Weighted clusters for the SU(3) Heisenberg model on a partly triangle-decorated lonsdaleite lattice, J = (0.5, 1, 0.8)

SU(3) spins, each with three colours, sit on the infinite lonsdaleite lattice with an extra site joined to both ends of each bond of one kind. Its 3D cell has ten sites (A1 to A4, B1 to B6), and A2(−1,0,0) is A2 shifted by (−1,0,0) cells. Each cell's 20 bonds form three symmetry classes:
class 1, J₁ = 0.5: A1–A2, A1–A2(−1,0,0), A1–A2(0,1,0), A3–A4, A3–A4(1,0,0), A3–A4(0,−1,0) (original bonds, making sheets)
class 2, J₂ = 1: A1–B1, A1–B2(−1,0,0), A1–B5, A2–B1(0,−1,0), A2–B2, A2–B5, A3–B3, A3–B4, A3–B6, A4–B3(−1,0,0), A4–B4, A4–B6(0,1,0) (making sheets)
class 3, J₃ = 0.8: A1–A4(0,0,1), A2–A3 (original bonds, making dimers)
H = Σ J Pᵢⱼ counts each bond once. Pᵢⱼ swaps two sites' colours. Bound the ground-state energy per site, e.

Bounds are rounded outwards (lower ones down, upper ones up). Gaps and percentages come from the printed numbers.

Let p₁, p₂, p₃ be the means of ⟨P⟩ over each class. Then e = 0.3 p₁ + 1.2 p₂ + 0.16 p₃. The contents of Young diagrams with at most three rows show 3p₂ + p₃ ≥ −2 on a four-arm star (A1, B1, B5, A4(0,0,1), B2(−1,0,0)), p₁ + 3p₂ ≥ −2 on a four-arm star (A1, A2, B1, B5, B2(−1,0,0)) and 3p₁ + 3p₂ ≥ −2 on a six-arm star (A1, A2, B1, B5, A2(−1,0,0), A2(0,1,0), B2(−1,0,0)). Multiplying by 0.16, 0.21 and 0.03 and summing gives e ≥ −0.8000.

Any state bounds e from above. These repeat a unit along the given cell vectors, perhaps with commuting or disjoint gates on top, so that interval arithmetic can evaluate them on the infinite lattice.
optimized unit | repeated by | e ≤
ten unentangled spins | (1,0,0) (0,1,0) (0,0,1) | 10⁻⁶
two 10-site clusters | (1,2,0) (1,0,0) (0,0,1) | −0.4195
two 10-site clusters joined by four 3-site gates | (1,2,0) (1,0,0) (0,0,1) | −0.4807

For Anderson's cluster bound, spread one cell's total couplings, 3 for p₁, 12 for p₂ and 1.6 for p₃, over the matching terms in a cluster, to make an operator W. Averaged over its symmetry copies, ⟨W⟩ = 10e in the ground state, so e ≥ λ/10 for its lowest eigenvalue λ. The weights can be tuned, and other terms added with weights that cancel over equivalent places, since neither changes that average. These are five of 38 clusters tried with tuned weights, each the best trade-off of bound and simplicity in its size range, except IV, picked as a weaker contrast:
I, B1 with its two neighbours and three further sites: B1, A1, A2(0,1,0), A3(0,1,0), B2(0,1,0), B5(0,1,0)
II, A1 with its seven neighbours: A1, A4(0,0,1), B1, B5, B2(−1,0,0), A2, A2(−1,0,0), A2(0,1,0)
III, A1 with its seven neighbours and one further site: A1, B5, A2, B1, B2(−1,0,0), A2(−1,0,0), A2(0,1,0), A4(0,0,1), B4(0,0,1)
IV, B1 with its two neighbours and six further sites: B1, A1, A2(0,1,0), A3(0,1,0), A4(0,0,1), B3(0,1,0), B4(0,1,0), B4(0,0,1), B3(−1,0,1)
V, A1 with its seven neighbours and three further sites: A1, A4(0,0,1), B1, B5, B2(−1,0,0), A2, A2(−1,0,0), A2(0,1,0), B4(0,0,1), B3(−1,0,1), B6(0,1,1)

The table has certified lower bounds on e, with the number of free weights in brackets. The gap is from a row's best bound to the best trial state's energy, relative to 1.0340, that state's depth below the infinite-temperature energy 83/150.
cluster | sites | bonds by class | equal weights | tuned weights | added pair terms | added three-site terms | gap | seconds
I | 6 | 1+4+1 | −0.8850 | −0.7451 (2) | −0.7353 (4) | −0.7264 (7) | 24% | 0.3
II | 8 | 3+6+1 | −0.9141 | −0.6775 (1) | none free | none free | 19% | 0.3
III | 9 | 3+7+1 | −0.9619 | −0.6775 (5) | −0.6775 (12) | −0.6773 (33) | 19% | 2
IV | 9 | 1+6+2 | −1.4555 | −1.4555 (1) | −1.4555 (2) | −1.4555 (4) | 94% | 0.4
V | 11 | 3+9+1 | −0.8853 | −0.6772 (2) | −0.6758 (4) | not run | 19% | 8
On V, tuned weights close 51% of the gap from −0.8853 and added pair terms 0.35%. The 8 sites of II beat the 9 of IV by 0.778.

Number the sites of II from 1 to 8. Each row's terms share its weight evenly.
for | terms | equal weight | mean in a ground state of that W | tuned weight
p₁ | 1–6, 1–7, 1–8 | 3 | −0.207 | 3
p₂ | 1–3, 1–4, 1–5 | 6 | −0.368 | 11.3
p₂ | 3–8, 4–6, 5–7 | 6 | −0.991 | 0.7
p₃ | 1–2 | 1.6 | −0.231 | 1.6
Equal weights let p₂ be −0.991 on 3–8 but −0.368 on the equivalent 1–3. Tuning gives these two terms the weights 0.23 and 3.8, and both means become −0.598 in a mixture of the tuned W's lowest states. For the Young diagrams [4,3,1], [5,2,1], [6,1,1], [4,2,2], [3,3,2], W's lowest levels are −6.7741, −6.6479, −6.4481, −6.3341, −6.1857, and no other sector goes below the least of them. With these rounded weights, interval Cholesky factorization proves W ≥ −6.7742, so e ≥ −0.6775.

The best lower bound is the table's entry for V with added pair terms, whose certificate isn't printed. So −0.6758 ≤ e ≤ −0.4807, which is 0.4807 to 0.6758 below the unentangled state's 0.
uncertified mean | optimum of cluster V | best trial state | difference × coefficient in e
p₁ | 0.1243 | 0.1657 | 0.0124
p₂ | −0.5966 | −0.4676 | 0.1548
p₃ | 0.0185 | 0.1919 | 0.0277
The last column adds up to 0.1949, which differs from cluster V's gap of 0.1951 owing to rounding.

Retuning cluster II, without added terms, at other values of J₁ gives these bounds, beside its uncertified means:
J₁ | e ≥ | p₁ | p₂ | p₃
−0.1 | −0.7569 | 0.31 | −0.61 | −0.07
0.1 | −0.7234 | 0.25 | −0.61 | −0.03
0.3 | −0.6968 | 0.19 | −0.61 | −0.01
0.7 | −0.6658 | 0.06 | −0.58 | 0.01
0.9 | −0.6642 | −0.03 | −0.54 | 0.002
1.3 | −0.6890 | −0.16 | −0.47 | 0.01
Used as a trial state at another J₁, the original ground state has energy e + (0.6 p₁)(J₁ − 0.5), which can't be below that row's bound. Since e ≤ −0.4807, J₁ = 1.3 gives p₁ ≥ (−0.6890 + 0.4807)/0.48 ≥ −0.434 and J₁ = −0.1 gives p₁ ≤ (−0.7569 + 0.4807)/(−0.36) ≤ 0.768.